Partition function of an Ising spin glass on a 2×5 square grid

Spins σ = ±1 on sites a to j have H = −ΣJσσ′ over 13 bonds.
J = 1: ab, af, cd, ch, de, di, ej, fg, hi, ij
J = −1: bc, bg, gh
Bound ln Z at kT = 2.

Bounds are rounded outwards (lower ones down, upper ones up), and the gaps between them come from the printed numbers.

As a trial state, keep only the tree ab, bc, cd, de, di, fg, gh, hi, ij. Correlations multiply along it, with t = tanh(1/2) = 0.4621, so the other bonds' J⟨σσ⟩ are: af via bcdihg, t⁷; bg via cdih, −t⁵; ch via di, t³; ej via di, t³. Gibbs–Bogoliubov adds (2t³ − t⁵ + t⁷)/T to 10 ln 2 + 9 ln cosh(1/2), so ln Z ≥ 8.102. Retuning the tree's correlations gives 8.153, with di moving most, to 0.68.

If a random tree contains each bond with probability ρ, then H is the mean of tree models with couplings J/ρ, and convexity bounds ln Z from above. With the two trees
ab, bg, cd, ch, de, fg, gh, hi, ij
ab, af, bc, cd, di, ej, fg, hi, ij
equally likely, ln Z ≤ 10 ln 2 + 5 ln cosh(1/2) + 4 ln cosh(1) ≤ 9.268. Over all 209 spanning trees, ρ is the effective resistance: 11/19 on ch; 123/209 on bg, di; 149/209 on bc, cd, gh, hi; 153/209 on ab, af, de, ej, fg, ij. That gives 9.111.

Any n sites can hold Σρ ≤ n − 1, and within that limit the best ρ evens out |J|/ρ. The densest part is the whole graph, with Σ|J| = 13 for nine tree bonds. So ln Z ≤ 10 ln 2 + 9 ln cosh(13/18) ≤ 9.100, whatever the signs.

Splitting Z by the relative signs of some spins merges them into one, which feels the sum of their fields. Each line bounds one branch's ln Z with its own best ρ, after any constant ΣJσσ′/T among the merged spins.
b = h: field a − 2g + i; 9 ln 2 + ln cosh(1) + 2 ln cosh(3/4) + 3 ln cosh(2/3) + 2 ln cosh(1/2) ≤ 8.0514
b = −h: field a − 2c − i; 9 ln 2 + ln cosh(1) + 4 ln cosh(3/4) + 3 ln cosh(1/2) ≤ 8.0656
b = h = f: field 2a − g + i; 8 ln 2 + ln cosh(1) + 3 ln cosh(2/3) + 3 ln cosh(1/2) ≤ 6.962
b = h = −f: field −3g + i; 8 ln 2 + ln cosh(3/2) + 3 ln cosh(2/3) + 2 ln cosh(1/2) ≤ 7.264
b = −h = f: field 2a − 2c + g − i; 8 ln 2 + 2 ln cosh(1) + 4 ln cosh(3/4) + ln cosh(1/2) ≤ 7.566
b = −h = −f: field −2c − g − i; 8 ln 2 + ln cosh(1) + 4 ln cosh(3/4) + ln cosh(1/2) ≤ 7.133
b = h = f = d: field 2a + c + e − g + 2i; 7 ln 2 + 2 ln cosh(1) + 2 ln cosh(3/4) + 2 ln cosh(1/2) ≤ 6.4764
b = h = f = −d: field 2a − c − e − g; 7 ln 2 + ln cosh(1) + 5 ln cosh(1/2) ≤ 5.8864
b = h = −f = d: field c + e − 3g + 2i; 7 ln 2 + ln cosh(3/2) + ln cosh(1) + 2 ln cosh(3/4) + ln cosh(1/2) ≤ 6.7779
b = h = −f = −d: field −c − e − 3g; 7 ln 2 + ln cosh(3/2) + 4 ln cosh(1/2) ≤ 6.1880
b = −h = f = d: field 2a − c + e + g; 7 ln 2 + ln cosh(1) + 5 ln cosh(1/2) ≤ 5.8864
b = −h = f = −d: field 2a − 3c − e + g − 2i; 7 ln 2 + ln cosh(3/2) + 2 ln cosh(1) + 2 ln cosh(3/4) + ln cosh(1/2) ≤ 7.2117
b = −h = −f = d: field −c + e − g; 7 ln 2 + 5 ln cosh(1/2) ≤ 5.4527
b = −h = −f = −d: field −3c − e − g − 2i; 7 ln 2 + ln cosh(3/2) + ln cosh(1) + 2 ln cosh(3/4) + ln cosh(1/2) ≤ 6.7779
The table sums Z over these branches and those of further splits, giving each its own retuned tree for the lower bound. The spins are picked greedily for the upper bound, in an untimed search. Gaps are relative to ln Z − 10 ln 2, which by enumeration is 1.566.
spins merged | ln Z ≥ | ln Z ≤ | gap | time
bh | 8.326 | 8.752 | 27% | 0.07 s
bhf | 8.374 | 8.643 | 17% | 0.1 s
bhfd | 8.446 | 8.557 | 7.1% | 0.1 s
bhfdj | 8.496 | 8.497 | 0.064% | 0.03 s

Of four rings of 4 bonds, abgf and bchg are frustrated. Enumeration gives the levels −11 (×2), −9 (×12), −7 (×28), −5 (×90), … and ln Z = 8.497. Bethe's choice ρ = 1 gives 8.493, which the bounds already show to be too low. At other temperatures, without branching, ln Z is bounded as follows.
T | tree ≥ | exact | reweighted ≤
8 | 7.00 | 7.03 | 7.08
4 | 7.21 | 7.33 | 7.51
1 | 12.19 | 12.49 | 14.19
1/2 | 22.74 | 22.80 | 26.73